A one-dimensional cluster A₄B₂ with contact forces

The real line holds four bosons A of mass 1 and two bosons B of mass 3. H = Σpᵢ²/2mᵢ + Σgᵢⱼδ(xᵢ − xⱼ) over 15 pairs (ħ = 1), where g(AA) = −2, g(AB) = −1 and g(BB) = −4. Is A₄B₂ stable, and where is the bottom E of its spectrum?

Decimal bounds, including those on the margin of stability, are rounded outwards (lower ones down, upper ones up). Percentages come from the printed bounds.

A pair of reduced mass μ has the cusp exp(−κ|x|), with κ = −μg: κ(AA) = 2 × 1/2 = 1, κ(AB) = 1 × 3/4 = 3/4 and κ(BB) = 4 × 3/2 = 6. So A₂ is bound at −½ × 1 × 2 = −1, AB is bound at −½ × 3/4 × 1 = −3/8 and B₂ is bound at −½ × 6 × 4 = −12.

Hall–Post: the internal kinetic energy is the sum of the pairs' relative ones with weights (mᵢ + mⱼ)/10, and each weight divides that pair's energy. That gives E ≥ −6 × 1/(1/5) − 8 × (3/8)/(2/5) − 12/(3/5) = −115/2 = −57.5000.

Barta: E is at least the least Hψ/ψ of any positive ψ. The product ψ of the 15 cusps cancels every δ, and decays in each gap at the rate a = Σκ of the pairs spanning it. With vᵢ = −∂ᵢ ln ψ/mᵢ, the nine orderings up to reflection have
ordering | a | v | Hψ/ψ = −Σ½mv² | probability
AAAABB | 9/2, 7, 15/2, 6, 9 | −9/2, −5/2, −1/2, 3/2, −1, 3 | −59/2 | 0.2359
AAABAB | 9/2, 7, 15/2, 12, 9 | −9/2, −5/2, −1/2, −3/2, 3, 3 | −139/4 | 0.1180
AAABBA | 9/2, 7, 15/2, 12, 9/2 | −9/2, −5/2, −1/2, −3/2, 5/2, 9/2 | −145/4 | 0.2359
AABAAB | 9/2, 7, 13, 12, 9 | −9/2, −5/2, −2, 1, 3, 3 | −151/4 | 0.0681
AABABA | 9/2, 7, 13, 12, 9/2 | −9/2, −5/2, −2, 1, 5/2, 9/2 | −157/4 | 0.1361
AABBAA | 9/2, 7, 13, 7, 9/2 | −9/2, −5/2, −2, 2, 5/2, 9/2 | −77/2 | 0.1167
ABAAAB | 9/2, 12, 13, 12, 9 | −9/2, −5/2, −1, 1, 3, 3 | −77/2 | 0.0397
ABAABA | 9/2, 12, 13, 12, 9/2 | −9/2, −5/2, −1, 1, 5/2, 9/2 | −40 | 0.0397
BAAAAB | 9, 12, 13, 12, 9 | −3, −3, −1, 1, 3, 3 | −37 | 0.0099
The least value, in ABAABA, proves E ≥ −40. The probabilities go as 1/Πa, halved for AABBAA, ABAABA and BAAAAB with no separate mirror image, and averaging with their unrounded values gives E ≤ −175259/4937 ≤ −35.4990.

The v need not be a gradient. Squaring ∂ᵢ + mᵢvᵢ proves E ≥ −max Σ½mv² whenever the separation speeds of two neighbours, before and after their exchange, add up to at least −2g: 4 for AA, 2 for AB and 8 for BB. The optimum rounds to this, with v reversed and negated in mirror images.
ordering | v | Σ½mv²
AAAABB | −5.05, −3.05, −1.05, 0.95, −0.64, 3.36 | 35.9538
AAABAB | −4.82, −2.82, −0.82, −1.14, 2.45, 3.16 | 35.85765
AAABBA | −4.67, −2.67, −0.67, −1.33, 2.67, 3.96 | 35.88085
AABAAB | −4.6, −2.6, −1.71, 0.61, 2.61, 3.05 | 35.892
AABABA | −4.44, −2.44, −1.84, 0.82, 2.51, 4.07 | 35.9808
AABBAA | −4.31, −2.31, −2, 2, 2.31, 4.31 | 35.9122
ABAAAB | −4.38, −2.32, −1.21, 0.79, 2.79, 2.99 | 36.0121
ABAABA | −4.2, −2.4, −1, 1, 2.4, 4.2 | 35.92
BAAAAB | −2.94, −3, −1, 1, 3, 2.94 | 35.9308
In AAABBA, for instance, AA has 2 × 2 = 4, AB has −0.66 + 2.66 = 2 with AABABA, BB has 2 × 4 = 8 and BA has 1.29 + 0.71 = 2 with AAABAB. Hence E ≥ −36.0121.

For an upper bound, let the rate in a gap depend freely on the two groups that it separates: a = 4.5 for A–A₃B₂, 9.4 for B–A₄B, 7.1 for A₂–A₂B₂, 12 for AB–A₃B, 7.2 for B₂–A₄, 8 for A₃–AB₂ and 12.9 for A₂B–A₂B.
ordering | probability, rounded to sum to 1 | v | Σ½mv² | contacts Σga
AAAABB | 0.1937 | −4.5, −2.6, −0.9, 0.8, −11/15, 47/15 | 29.76 | −9 − 14.2 − 16 − 7.2 − 37.6 = −84
AAABAB | 0.1162 | −4.5, −2.6, −0.9, −4/3, 2.6, 47/15 | 34.68 | −9 − 14.2 − 8 − 12 − 9.4 = −52.6
AAABBA | 0.2428 | −4.5, −2.6, −0.9, −4/3, 2.5, 4.5 | 36.08 | −9 − 14.2 − 8 − 48 − 4.5 = −83.7
AABAAB | 0.0721 | −4.5, −2.6, −29/15, 0.9, 2.6, 47/15 | 37.62 | −9 − 7.1 − 12.9 − 24 − 9.4 = −62.4
AABABA | 0.1506 | −4.5, −2.6, −29/15, 0.9, 2.5, 4.5 | 39.02 | −9 − 7.1 − 12.9 − 12 − 4.5 = −45.5
AABBAA | 0.1272 | −4.5, −2.6, −29/15, 29/15, 2.6, 4.5 | 38.22 | −9 − 7.1 − 51.6 − 7.1 − 9 = −83.8
ABAAAB | 0.0427 | −4.5, −2.5, −0.9, 0.9, 2.6, 47/15 | 38.42 | −4.5 − 12 − 25.8 − 24 − 9.4 = −75.7
ABAABA | 0.0445 | −4.5, −2.5, −0.9, 0.9, 2.5, 4.5 | 39.81 | −4.5 − 12 − 25.8 − 12 − 4.5 = −58.8
BAAAAB | 0.0102 | −47/15, −2.6, −0.9, 0.9, 2.6, 47/15 | 37.02 | −9.4 − 24 − 25.8 − 24 − 9.4 = −92.6
The unrounded entries give E ≤ −35.7151, and sums of 3, 8 and 24 such functions, which lack in–out correlation between identical particles, give −35.7296, −35.7578 and −35.7728 (1.3 s).

Against E ≤ −35.7728, relative gaps are 61% for Hall–Post, 12% for Barta and 0.41% for the unrounded v, whose bound is −35.9199 (40 ms). Uncertified, the optimum's multipliers (and the trial state) give probability 0.253 (0.244) to AAABBA, 0.154 (0.182) to AAAABB and 0.164 (0.153) to AABABA, the trial state's three likeliest orderings, while ⟨δ⟩ is 2.18 (2.16) for AA, 2.50 (2.50) for AB and 6.40 (6.38) for BB.

The same bound on the fragments gives thresholds of at least −24.5136 for A + A₃B₂, −22 for B₂ + A₄, at least −18.3642 for A₂ + A₂B₂, at least −17.5112 for A₃ + AB₂, at least −14.8815 for B + A₄B, at least −7.1898 for AB + A₃B and at least −4.6258 for A₂B + A₂B. So A₄B₂ is stable, by at least 11.2592, or about 31% of |E|.